Ising network of seven spins with a mode that stretches one bond and shortens another

With Pauli matrices X, Y, Z, and no cut-off on the quanta, whose energy is the unit,
H = h + a†a + gV(a + a†), g = 0.5,
h = X₁ + X₂ + X₃ + X₄ + X₅ + X₆ + X₇ − 0.5(Z₁Z₂ + Z₁Z₇ + Z₂Z₃ + Z₃Z₄ + Z₃Z₆ + Z₄Z₅ + Z₅Z₆ + Z₆Z₇),
V = Z₁Z₇ − Z₄Z₅.
Enclose the lowest energy E.

Bounds are rounded outwards (lower ones down, upper ones up). Gaps come from the printed numbers.

h has the lowest level −7.545. With |A|² = A†A, dropping |a + gV|² leaves h − 0.25V² ≥ −8.039, where
V² = 2 − 2Z₁Z₄Z₅Z₇.
The bound ignores the commutators
C = [h, V] = −2i(Y₁Z₇ + Z₁Y₇ − Y₄Z₅ − Z₄Y₅),
D = [V, C] = −4(X₁ + X₄ + X₅ + X₇),
C†C = 16 + 8(X₁X₇ + X₄X₅) − 8(Y₁Y₄Z₅Z₇ + Y₁Z₄Y₅Z₇ + Z₁Y₄Z₅Y₇ + Z₁Z₄Y₅Y₇).

Eigenstates have ⟨[H, Va]⟩ = ⟨(C − V)a − gV²⟩ = 0. Adding cg times this and its adjoint turns the square into |a + g(1 − c)V − gcC|², and leaves h − g²[(1 + c²)V² − c(1 − c)D + c²C†C]. Its lowest level, a lower bound on E for any c, is at least −7.880 at c = 0.05, −7.778 at 0.1, −7.733 at 0.15, −7.746 at 0.2 and −7.822 at 0.25 (near the best of eleven values tried, 50 ms in all). For c = 0.15 the operator is
h − 0.255625V² + 0.031875D − 0.005625C†C = −0.60125 + 0.8725(X₁ + X₄ + X₅ + X₇) + X₂ + X₃ + X₆ − 0.5(Z₁Z₂ + Z₁Z₇ + Z₂Z₃ + Z₃Z₄ + Z₃Z₆ + Z₄Z₅ + Z₅Z₆ + Z₆Z₇) − 0.045(X₁X₇ + X₄X₅) + 0.045(Y₁Y₄Z₅Z₇ + Y₁Z₄Y₅Z₇ + Z₁Y₄Z₅Y₇ + Z₁Z₄Y₅Y₇) + 0.51125Z₁Z₄Z₅Z₇.

The adiabatic bound works with the coordinate q = (a + a†)/2 instead. The zero-point energy of an oscillator of frequency κ gives a†a ≥ (1 − κ²)q² − (1 − κ)/2, and what is left can be minimized at each q. The lowest level of h + qV is concave in q, so it lies above its chords, and its slope is at most 2 in size. At q = −1.2, −1, …, 1.2 it is at least −8.161, −7.977, −7.822, −7.7, −7.612, −7.56, −7.546, −7.568, −7.628, −7.724, −7.854, −8.016, −8.207. With κ = 0.65 the worst piece is −7.546 − 0.11q + 0.5775q² − 0.175, at q ≈ 0.095, so E ≥ −7.727. A finer and wider grid gives −7.698 at κ = 0.7, and a coherent state at q = 0 gives E ≤ −7.545.

Ritz gives −7.637 with 1 quantum, −7.6491 with 2 and −7.651105 with 4. From below, E ≥ x if every 128×128 pivot Fₙ = h + n − x − (n + 1)g²VFₙ₊₁⁻¹V is positive, where a completed square shows Fₙ ≥ n/2 for large n. With that and Ritz at 17 quanta, E is in [−7.6511312, −7.6511311] (0.5 s). Relative to the shift from h's level (≈ 0.106) the gaps are 366% (square), 77% (commutator) and 44% (adiabatic).

uncertified means | h | V² | D | C†C
lowest level at c = 0 | −7.51 | 2.12 | 14.90 | 27.27
at c = 0.15 | −7.52 | 2.04 | 14.78 | 28.04
Ritz state, with ⟨a†a⟩ ≈ 0.040 | −7.45 | 1.95 | 14.41 | 30.42

As g varies, with the lower bounds on the left:
g | square | commutator (c) | adiabatic (κ) | E | coherent state
0.125 | −7.574 | −7.556 (0.15) | −7.556 (0.98) | [−7.551, −7.550] | −7.545
0.25 | −7.662 | −7.589 (0.15) | −7.582 (0.93) | [−7.570, −7.569] | −7.545
0.375 | −7.814 | −7.646 (0.15) | −7.624 (0.85) | [−7.602, −7.601] | −7.545
0.5 | −8.039 | −7.733 (0.15) | −7.698 (0.7) | [−7.652, −7.651] | −7.545
0.75 | −8.755 | −8.036 (0.2) | −7.982 (0.3) | [−7.853, −7.852] | −7.570
1 | −9.926 | −8.941 (0.1) | −9.057 (0.1) | [−8.647, −8.646] | −8.573